Which operators carry a lower bound: 3 electrons in 3 orbitals of BN⁻ at 2.95 Å

BN⁻, with its nuclei 2.95 Å apart along z. We keep 3 electrons in 3 localized ROHF/cc-pVTZ orbitals of the doublet, and freeze the other 10. Filled in the mean field: 1 = py(N). Half filled: 2 = pz(B). Empty: 3 = pz(N).

Let a_p and b_p remove an up and a down electron from orbital p, and E_pq = a_p†a_q + b_p†b_q. Then H = Σ h_pq E_pq + ½ Σ (pq|rs) (E_pq E_rs − δ_qr E_ps) is defined by these rounded integrals, with h_pq = h_qp and (pq|rs) = (qp|rs) = (rs|pq). Any others are set to zero. That can drop small repulsion integrals, apart from their mean field, which we add to h. With that and the rounding, this H is only a model of the active space. Energies are in millihartree.
h11 = −819, h22 = −523, h33 = −853, h23 = 74
(11|11) = 580, (11|22) = 196, (11|33) = 581, (22|22) = 450, (22|33) = 209, (33|33) = 724
(12|12) = 2, (13|13) = 32, (23|23) = 11
(11|23) = −39, (22|23) = 34, (33|23) = −50
(12|13) = −4

E₀ is the lowest energy of this finite-basis H for 3 electrons with total spin 1/2. ⟨H⟩ is linear in the moments γ_pq = ⟨E_pq⟩ and Γ(pq|rs) = ⟨E_pq E_rs⟩ − δ_qr γ_ps, the spin-free one- and two-electron reduced density matrices (RDMs). As H is real, we can take the state to be real, with γ_pq = γ_qp and Γ(pq|rs) = Γ(rs|pq) = Γ(qp|sr). Minimizing ⟨H⟩ over all values of the moments that meet a chosen set of necessary conditions is a semidefinite program, and gives a lower bound (the variational 2-RDM method, or bootstrap).

Our operators are the excitations E_pq, the triplet excitations M_pq = √6 b_p†a_q, the singlet pairs S_pq = b_q a_p + b_p a_q, the triplet pairs T_pq = √6 a_q a_p, the hole pairs S† and T†, and c_p = √2 a_p and c†. The square roots only clear fractions. Averaging a state over all directions of its spin leaves γ and Γ unchanged, so we always do so, for trial states too. Then γ and Γ determine the averages of our operators' products. Normal ordering gives
⟨M_pq†M_rs⟩ = 3δ_pr γ_qs − Γ(qp|rs) − 2Γ(qs|rp)
⟨S_pq†S_rs⟩ = Γ(pr|qs) + Γ(ps|qr)
For holes, add 2δ_pq w_rs + 2δ_rs w_pq − δ_ps w_rq − δ_rq w_ps to each Γ(pq|rs), where w = δ − γ.

The N-representability conditions that we impose are:
- Sum rules, two for the number of electrons and one for the total spin: R = Σ γ_pp − 3, R_pq = Σ_r Γ(pq|rr) − 2γ_pq and V = Σ Γ(pq|qp) are zero.
- Box bounds: 0 ≤ γ_pp ≤ 2, 0 ≤ Γ(pp|qq) ≤ 4, and any other γ is within ±1 and Γ within ±2.
- ⟨A†A⟩ ≥ 0 for each single operator A above.
- The square O†O has ⟨O†O⟩ ≥ 0 for every real combination O of the operators in a chosen basis, so that their moment matrix ⟨A†B⟩ is positive semidefinite. It has a block for each type of operator, and the constant 1 counts as type E. Complete blocks give the P (S, T), Q (S†, T†) and G (E, M) conditions.

This H is small enough to diagonalize, so we do that first. To make a trial state, we take the main kets of the exact lowest state, and optimize and round their amplitudes. This trial state, which we don't normalize, gives an upper bound. In its kets, pq creates the singlet pair a_p†b_q† + a_q†b_p†, pp creates a_p†b_p†, and a lone p creates a_p†.
ψ = 20|23 1⟩ − 10|22 1⟩ + 8|13 2⟩ + |33 1⟩
Its energy is U ≈ −1269.121. The orbitals hold 1.00, 1.14 and 0.86 electrons. By the gap we mean U minus the lower bound, and by a gain or loss a rise or fall of the lower bound. We also use E₀ to judge our progress and decide when to stop.

We start with all 43 operators in the basis. The bound is then −1272.31, and the gap is 3.19. Adding the T1 and T2 conditions as well, ⟨O†O + OO†⟩ ≥ 0 for every cubic O, would leave 0.075. The question is which of our operators the bound needs, if we let the gap grow to a limit of about 15. Choices are made before rounding, and ties or very near ties are broken arbitrarily. Gains, losses and computed bounds follow from the rounded gaps, so a very small gain or loss shows as zero. Moments, matrix entries, weights and other diagnostics are each rounded from unrounded values, so they can disagree in the last digits, or show as zero when small. Numbers are computed in floating point unless they are called proved. Proved bounds are rounded outwards, and the windows between them come from the printed numbers. By the minimizer we mean the optimal moments, taken near their analytic centre if they aren't unique.

Leaving aside the smallest blocks:
block | operators | gap without it | gap with no other block
E | 10 | 3.19 | 6.98
M | 9 | 3.51 | 79.4
S | 6 | 3.33 | 18.90
S† | 6 | 3.64 | 103.3
T | 3 | 3.19 | 436
T† | 3 | 3.19 | 415

The dual solution is a certificate: it writes ⟨H⟩ as the bound plus nonnegative terms, such as weighted squares. A term's slack is its value in ψ, so the slacks add up to the gap and show where the bound, or ψ, falls short. In a tight certificate, an operator's square can therefore have a large weight only if the operator nearly annihilates ψ. A certificate's split into squares isn't unique, so squares that we quote in different places can come from different splits.

These are some of the certificate's main squares:
weight | operator | slack
89 | E22 + 0.33 E23 − 0.14 E33 − 0.86 + … | 0.10
81 | S22† + 0.11 S23† − 0.07 S33† + … | 0.001
18 | S22 + 0.58 S23 − 0.05 S11 | 0.06
9.1 | S13† − 0.4 S12† | 0.27
7.8 | E33 − 0.29 E23 − 0.03 E32 − 1 | 0.01
5.6 | M23 − 0.85 M32 + 0.31 M22 − 0.16 M33 + … | 2.15
2.5 | S33† − 0.58 S23† | 0.01
To see why S22† and S23† go together, note that S22†|33 1⟩ = −S23†|23 1⟩. These kets have amplitudes 1 and 20 in ψ, so they cancel in S22† + 0.05 S23†. Its square averages to 0.00023 in ψ, against 0.0056 for S22† alone.
Note that S22|22 1⟩ = S23|23 1⟩. These kets have amplitudes −10 and 20 in ψ, so they cancel in S22 + 0.5 S23. Its square averages to 0.023 in ψ, against 0.56 for S22 alone.
Note that E33|23 1⟩ = |23 1⟩. So this ket of ψ is annihilated by E33 − 1. Its square averages to 0.14 in ψ, against 0.86 for E33 alone.

Losses from leaving out sum rules instead: the R_pp → 0.00; the other R_pq → 0.00; the spin rules → 0.04; all but R → 1.16.

We first remove the whole of blocks E, T, T†, c and c†, which leaves a gap of 3.19. We then try removing each operator in turn, and drop M12, M13, M21, M31 and M33, which add little. That leaves a gap of 3.21. From here we remove one operator at a time. Removing an operator is like adding an infinite ε to its diagonal entry in the moment matrix. As ε grows, the bound falls at the rate Z, the operator's diagonal entry in the certificate's Gram matrix. But Z shrinks as other operators take over, at first over the range r = −Z/(dZ/dε). So Zr is a rough guide to the loss. It is usually too low, and far too low if the others can't take over fully. One extra solve gives Z and r for every operator, from the interior-point solver's Hessian on the central path at a barrier weight of gap/200. The first time, we try every removal by solving again. After that we try the four with the least Zr, five at random, and those that lost least when last tried. We take the one that loses least, and the tables show it with a random sample of the others that we tried.

With 16 operators left, the gap is 3.21. We try 16 removals, and show 5.
operator | Z | r | Zr | loss
S12 | 0.084 | 0.59 | 0.050 | 0.10
S11† | 2.3 | 0.011 | 0.025 | 0.49
S12† | 1.8 | 0.45 | 0.81 | 0.51
S22† | 105 | 0.18 | 19 | 2.46
S33† | 10 | 0.038 | 0.38 | 1.76
We remove S12, which takes a singlet pair from py(N) and pz(B).
The new minimizer has Γ(13|31) = −0.861 (−0.836 in ψ; coefficient 32 in ⟨H⟩, counting every term with this moment). For A = S13 and B = S12,
⟨A†A⟩ = Γ(11|33) + Γ(13|31) = 0
⟨A†B⟩ = Γ(11|23) + Γ(12|31) = −0.079, ⟨B†B⟩ = Γ(11|22) + Γ(12|21) = 1.03
So O = A + 0.1B has ⟨O†O⟩ = −0.0055, against 0.033 in ψ.

Next we remove S13, which leaves a gap of 3.31.

With 14 operators left, the gap is 3.31. We try 8 removals, and show 7.
operator | Z | r | Zr | loss
M11 | 0.13 | 1.1 | 0.14 | 0.36
M22 | 1.1 | 0.12 | 0.13 | 0.17
M32 | 3.4 | 0.053 | 0.18 | 0.20
S11 | 2.6 | 0.016 | 0.042 | 1.15
S11† | 2.2 | 0.012 | 0.026 | 0.52
S13† | 9.2 | 0.090 | 0.83 | 0.44
S23† | 4.3 | 0.091 | 0.39 | 0.54
We remove M22, which flips the spin in pz(B). That makes S33† matter more: its loss rises from 1.66 to 7.92.
The new minimizer has Γ(23|32) = 0.84 (0.59 in ψ; coefficient 11 in ⟨H⟩). For A = M23, B = M32, C = M22 and D = M11,
⟨A†A⟩ = 3γ33 − 2Γ(22|33) − Γ(23|32) = 0.029
⟨A†B⟩ = −3Γ(23|23) = 0.092, ⟨B†B⟩ = 3γ22 − 2Γ(22|33) − Γ(23|32) = 0.875
⟨A†C⟩ = 3γ23 − 3Γ(22|23) = 0.158, ⟨B†C⟩ = −3Γ(22|23) = 1.474, ⟨C†C⟩ = 3γ22 − 3Γ(22|22) = 2.567
⟨A†D⟩ = −Γ(11|23) − 2Γ(12|31) = −0.265, ⟨B†D⟩ = −Γ(11|23) − 2Γ(12|31) = −0.265, ⟨C†D⟩ = −Γ(11|22) − 2Γ(12|21) = −0.90, ⟨D†D⟩ = 3γ11 − 3Γ(11|11) = 3
So O = A − 0.8B + 0.47C + 0.15D has ⟨O†O⟩ = −0.026, against 0.39 in ψ.

With 13 operators left, the gap is 3.48. We try 8 removals, and show 5.
operator | Z | r | Zr | loss
M23 | 8.8 | 0.13 | 1.1 | 0.19
M32 | 0.085 | 0.53 | 0.045 | 0.06
S33 | 22 | 0.029 | 0.64 | 0.25
S11† | 2.2 | 0.013 | 0.029 | 0.51
S23† | 5.1 | 0.13 | 0.66 | 5.65
We remove M32, which moves an electron from pz(B) to pz(N) and flips its spin.
The new minimizer has Γ(23|32) = 0.84 (0.59 in ψ; coefficient 11 in ⟨H⟩). For A = M23, B = M11 and C = M32,
⟨A†A⟩ = 3γ33 − 2Γ(22|33) − Γ(23|32) = 0.0235
⟨A†B⟩ = −Γ(11|23) − 2Γ(12|31) = −0.266, ⟨B†B⟩ = 3γ11 − 3Γ(11|11) = 3
⟨A†C⟩ = −3Γ(23|23) = 0.100, ⟨B†C⟩ = −Γ(11|23) − 2Γ(12|31) = −0.27, ⟨C†C⟩ = 3γ22 − 2Γ(22|33) − Γ(23|32) = 0.87
So O = A + 0.1B − 0.1C has ⟨O†O⟩ = −0.0056, against 0.24 in ψ.

With 12 operators left, the gap is 3.54. We try 8 removals, and show 7.
operator | Z | r | Zr | loss
M11 | 0.070 | 1.3 | 0.091 | 0.13
M23 | 8.4 | 0.069 | 0.58 | 0.13
S11 | 2.4 | 0.016 | 0.038 | 1.12
S22 | 47 | 0.25 | 12 | 82.9
S23 | 16 | 0.41 | 6.6 | 86.0
S33 | 23 | 0.033 | 0.76 | 0.30
S12† | 1.0 | 0.43 | 0.43 | 0.23
We remove M11, which flips the spin in py(N). That makes S12† matter more: its loss rises from 0.23 to 13.22.
The new minimizer has Γ(23|32) = 0.85 (0.59 in ψ; coefficient 11 in ⟨H⟩). For A = M23 and B = M11,
⟨A†A⟩ = 3γ33 − 2Γ(22|33) − Γ(23|32) = 0.010
⟨A†B⟩ = −Γ(11|23) − 2Γ(12|31) = −0.257, ⟨B†B⟩ = 3γ11 − 3Γ(11|11) = 3
So O = A + 0.1B has ⟨O†O⟩ = −0.011, against 0.23 in ψ.

Next we remove M23, which leaves a gap of 3.67.

With 10 operators left, the gap is 3.67. We try 7 removals.
operator | Z | r | Zr | loss
S11 | 1.9 | 0.026 | 0.049 | 1.25
S22 | 46 | 0.25 | 12 | 89.9
S23 | 16 | 0.41 | 6.6 | 86.6
S33 | 26 | 0.036 | 0.94 | 0.33
S11† | 1.5 | 0.021 | 0.032 | 0.59
S23† | 5.2 | 0.14 | 0.73 | 5.70
S33† | 13 | 0.073 | 0.95 | 9.62
We remove S33, which takes a singlet pair from pz(N).
The new minimizer has Γ(33|33) = 0 (0.0028 in ψ), Γ(23|23) = −0.042 (−0.028 in ψ; coefficient 11 in ⟨H⟩) and Γ(22|22) = 0.29. For O = S33 + 0.1 S22,
⟨O†O⟩ = 2Γ(33|33) + 0.02Γ(22|22) + 0.4Γ(23|23) = 0.0000 + 0.0058 − 0.0168 = −0.0110, against 0 in ψ.

With 9 operators left, the gap is 4.00. We try 8 removals.
operator | Z | r | Zr | loss
S11 | 1.4 | 0.037 | 0.052 | 1.49
S23 | 16 | 20 | 320 | 98.2
S11† | 5.1 | 1.7 | 8.7 | 65.3
S12† | 1.7 | 1.7 | 2.9 | 13.83
S13† | 10 | 0.31 | 3.1 | 13.83
S22† | 105 | 0.55 | 58 | 67.6
S23† | 4.8 | 10 | 48 | 69.1
S33† | 14 | 3.0 | 42 | 138.1
We remove S11, which takes a singlet pair from py(N).
The new minimizer has Γ(12|13) = −0.24 (0.00 in ψ; coefficient −8 in ⟨H⟩), Γ(11|11) = 0.01, Γ(12|12) = 0.02, Γ(22|22) = 0.34, Γ(22|23) = −0.54, Γ(22|33) = 0.89 and Γ(23|32) = 0.80. For O = S11 + 0.7 S22 + 0.6 S23,
⟨O†O⟩ = 2Γ(11|11) + 0.98Γ(22|22) + 0.36[Γ(22|33) + Γ(23|32)] + 2.8Γ(12|12) + 2.4Γ(12|13) + 1.68Γ(22|23) = 0.02 + 0.33 + 0.61 + 0.06 − 0.58 − 0.91 = −0.47, against 0.038 in ψ.

Every removal that we try now would take the gap past our limit, so we stop. A check of all the removals shows that the cheapest, of S12†, would raise it to 19.12. We end with these 8 operators, for which the bound is −1274.61 and the gap is 5.49:
Complete blocks: S†
Block S: S22, S23

Losses don't add. Two operators that can stand in for each other lose more together than the sum, and two that need each other lose less. We try all 24 pairs that share an orbital or a block. These are the three that lose most relative to the sum, the two that lose least, and two more at random:
A | B | without A | without B | without both
S22 | S23 | 97.8 | 97.8 | 97.8
S22 | S22† | 97.8 | 71.8 | 299
S22 | S23† | 97.8 | 83.5 | 318
S23 | S22† | 97.8 | 71.8 | 299
S11† | S33† | 82.4 | 140.6 | 156.5
S12† | S13† | 13.63 | 13.63 | 13.63
S12† | S23† | 13.63 | 83.5 | 93.2

For comparison, a greedy search upwards from an empty basis picks these, with the gap after each: S22 and S23 → 184.9; S11 and S33 → 36.2; M11 and M23 → 13.34; S22† and S33† → 9.94.

For a proof in whole numbers, we take the conditions that we chose, and leave out operators or split blocks wherever that loses little. We then search for whole numbers near their sum-of-squares certificate for 4⟨H⟩, by lattice reduction and simulated annealing, having found nothing good enough for ⟨H⟩ or 2⟨H⟩. Each Gram matrix Z below is given by its lower triangle. It is positive semidefinite, since in Gaussian elimination every pivot is positive, and so Σ Z_AB ⟨A†B⟩ ≥ 0.

S22: 172
S23: 108 68
Pivots: 172, 0.19

S22†: 424
S33†: 11 69
S11†: 2 32 35
S23†: 30 −30 −8 18
Pivots: 424, 69, 20, 0.20

S13†: 34
S12†: −16 8
Pivots: 34, 0.47

Single squares, with |O|² = O†O: 42|M23|² + 94|S13|²
Sum rules: −956 R + 1069 R11 − 293 R22 − 280 R23 + 1127 R33
Subtract the averages of all these from 4⟨H⟩. For example, these coefficients of 4⟨H⟩ split as follows:
γ23: 592 = 32 (S†) + 560 (sum rules)
Γ(11|23): −312 = −32 (S†) − 280 (sum rules)
Γ(12|12): 8 = 8 (S†)
Γ(12|21): 8 = 8 (S†)
Γ(12|31): −32 = −32 (S†)
Γ(13|31): 128 = 94 (single squares) + 34 (S†)
Γ(22|23): 272 = 432 (S) + 120 (S†) − 280 (sum rules)
Γ(23|23): 44 = 44 (S†)
Γ(23|32): 44 = −42 (single squares) + 68 (S) + 18 (S†)
Γ(23|33): −400 = −120 (S†) − 280 (sum rules)
The remainder is −5100 + 21Γ(11|11) + Γ(22|22) + 183Γ(33|33), which by the box bounds is at least −5100.
So E₀ ≥ −5100/4. The computed bound was −1274.61, so this shorter proof gives up 0.39.

With the trial state, we have proved −1275.00 ≤ E₀ ≤ −1269.12, a window of 5.88. Our earlier diagonalization gave E₀ ≈ −1269.20, so the lower bound is off by 5.80 and the upper by 0.08.